Ground-state bootstrap of three planar rotors with nematic coupling

The angles φⱼ have period 2π, and nⱼ = −i ∂/∂φⱼ has no cut-off. H = 0.5n₁² + n₂² + 2n₃² + V, with
  V = 4 cos 2φ₁ + 4 cos 2φ₂ + 4 cos 2φ₃ − 3 cos(2φ₁ − 2φ₂) − 3 cos(2φ₂ − 2φ₃).
Bound the ground energy E₀ on both sides.

Bounds are rounded outwards (lower ones down, upper ones up). Gaps and growth factors come from the printed numbers.

The ground state is invariant under φ₃ → φ₃ + π, φ₂ → φ₂ + π, φ₁ → φ₁ + π and (φ₁, φ₂, φ₃) → (−φ₁, −φ₂, −φ₃). For an angle θ, write i[H, θ] = 2κm with [θ, m] = i, and V′ = i[m, V]. The stationarity of m sin tθ is the recursion 2κt⟨m cos tθ m⟩ = ⟨V′ sin tθ⟩ − ½κt³⟨cos tθ⟩. For instance, at t = 1:
  θ = 2φ₁: κ = 2, m = 0.5n₁, V′ = −4 sin 2φ₁ + 3 sin(2φ₁ − 2φ₂)
    ⟨m cos θ m⟩ = −0.5 − 0.25⟨cos 2φ₁⟩ + 0.375⟨cos 2φ₂⟩ + 0.5⟨cos 4φ₁⟩ − 0.375⟨cos(4φ₁ − 2φ₂)⟩
  θ = 2φ₁ − 2φ₂: κ = 6, m = (n₁ − 2n₂)/6, V′ = (−4 sin 2φ₁ + 8 sin 2φ₂ + 9 sin(2φ₁ − 2φ₂) − 6 sin(2φ₂ − 2φ₃))/3
    ⟨m cos θ m⟩ = (9 − 8⟨cos 2φ₁⟩ − 4⟨cos 2φ₂⟩ + 6⟨cos(2φ₁ − 2φ₃)⟩ − 18⟨cos(2φ₁ − 2φ₂)⟩ + 4⟨cos(4φ₁ − 2φ₂)⟩ + 8⟨cos(2φ₁ − 4φ₂)⟩ − 9⟨cos(4φ₁ − 4φ₂)⟩ − 6⟨cos(2φ₁ − 4φ₂ + 2φ₃)⟩)/72
  θ = 2φ₂: κ = 4, m = 0.5n₂, V′ = −4 sin 2φ₂ − 3 sin(2φ₁ − 2φ₂) + 3 sin(2φ₂ − 2φ₃)
    ⟨m cos θ m⟩ = (−4 + 3⟨cos 2φ₁⟩ − 4⟨cos 2φ₂⟩ + 3⟨cos 2φ₃⟩ + 4⟨cos 4φ₂⟩ − 3⟨cos(2φ₁ − 4φ₂)⟩ − 3⟨cos(4φ₂ − 2φ₃)⟩)/16

For a real periodic F, H is the local energy ε = (H exp F)/exp F plus a positive form in the operators ∂ⱼ − ∂ⱼF. Take
  F = −0.96 cos 2φ₁ − 0.62 cos 2φ₂ − 0.38 cos 2φ₃ + 0.19 cos(2φ₁ − 2φ₂) + 0.15 cos(2φ₂ − 2φ₃)
  ∂₁F = 1.92 sin 2φ₁ − 0.38 sin(2φ₁ − 2φ₂)
  ∂₂F = 1.24 sin 2φ₂ + 0.38 sin(2φ₁ − 2φ₂) − 0.3 sin(2φ₂ − 2φ₃)
  ∂₃F = 0.76 sin 2φ₃ + 0.3 sin(2φ₂ − 2φ₃)
  ε = −2.5113 + 2.5512 cos 2φ₁ + 2.3408 cos 2φ₂ + 1.332 cos 2φ₃ + 0.9216 cos 4φ₁ − 0.114 cos(2φ₁ − 2φ₃) − 1.86 cos(2φ₁ − 2φ₂) + 0.7688 cos 4φ₂ − 1.2 cos(2φ₂ − 2φ₃) + 0.5776 cos 4φ₃ − 0.3648 cos(4φ₁ − 2φ₂) − 0.4712 cos(2φ₁ − 4φ₂) − 0.372 cos(4φ₂ − 2φ₃) − 0.456 cos(2φ₂ − 4φ₃) + 0.1083 cos(4φ₁ − 4φ₂) + 0.114 cos(2φ₁ − 4φ₂ + 2φ₃) + 0.135 cos(4φ₂ − 4φ₃)
A sum of squares proves ε ≥ −8.9, so E₀ ≥ −8.9.

At level L, an operator O combines products of up to L of V's exponentials, and of up to L − 1 with one nⱼ. Every state has ⟨O†O⟩ ≥ 0, and the ground state is stationary and has ⟨O†[H, O]⟩ ≥ 0 too. The least and greatest ⟨H⟩ that they allow bound E₀, by exactly checked semidefinite duals. The gap is from the lower bound to the best trial energy, relative to the energy gained from V, −E₀ ≈ 7.35.

L | operators | lower, from ⟨O†O⟩ alone | lower | upper | gap | seconds
1 | 14 | −8.67 | −8.24 | none | 0.12 | 0.2
2 | 78 | −7.48 | −7.365 | −4.40 | 0.0019 | 15

Trial states give E₀ ≤ −7.17 (a product state) and E₀ ≤ −7.351 (all |nⱼ| ≤ 13). With constraints left out at level 2:

restriction | lower | distance from the best trial energy grows by
no new operator uses 2φ₁ − 2φ₂ | −7.373 | ×1.6
no new operator uses 2φ₂ | −7.406 | ×3.9
no new operator uses 2φ₂ − 2φ₃ | −7.382 | ×2.2

The constraints bound other means too. The last two columns are uncertified.

mean of | certified at level 2, with ⟨H⟩ ≤ the trial energy | an optimum of ⟨O†O⟩ ≥ 0 at level 1 | product state
cos(2φ₁ − 2φ₂) | [0.631, 0.646] | 0.65 | 0.59
cos(2φ₂ − 2φ₃) | [0.446, 0.481] | 0.52 | 0.41
cos 2φ₁ | [−0.7924, −0.7833] | −0.79 | −0.80
cos 2φ₂ | [−0.739, −0.722] | −0.74 | −0.74

Second-order perturbation theory gives −8.125, which is provably too low. The harmonic approximation min V + ½Σω, with min V ≈ −18 and ω ≈ 4.66, 8, 11.59, gives −5.875, which is provably too high.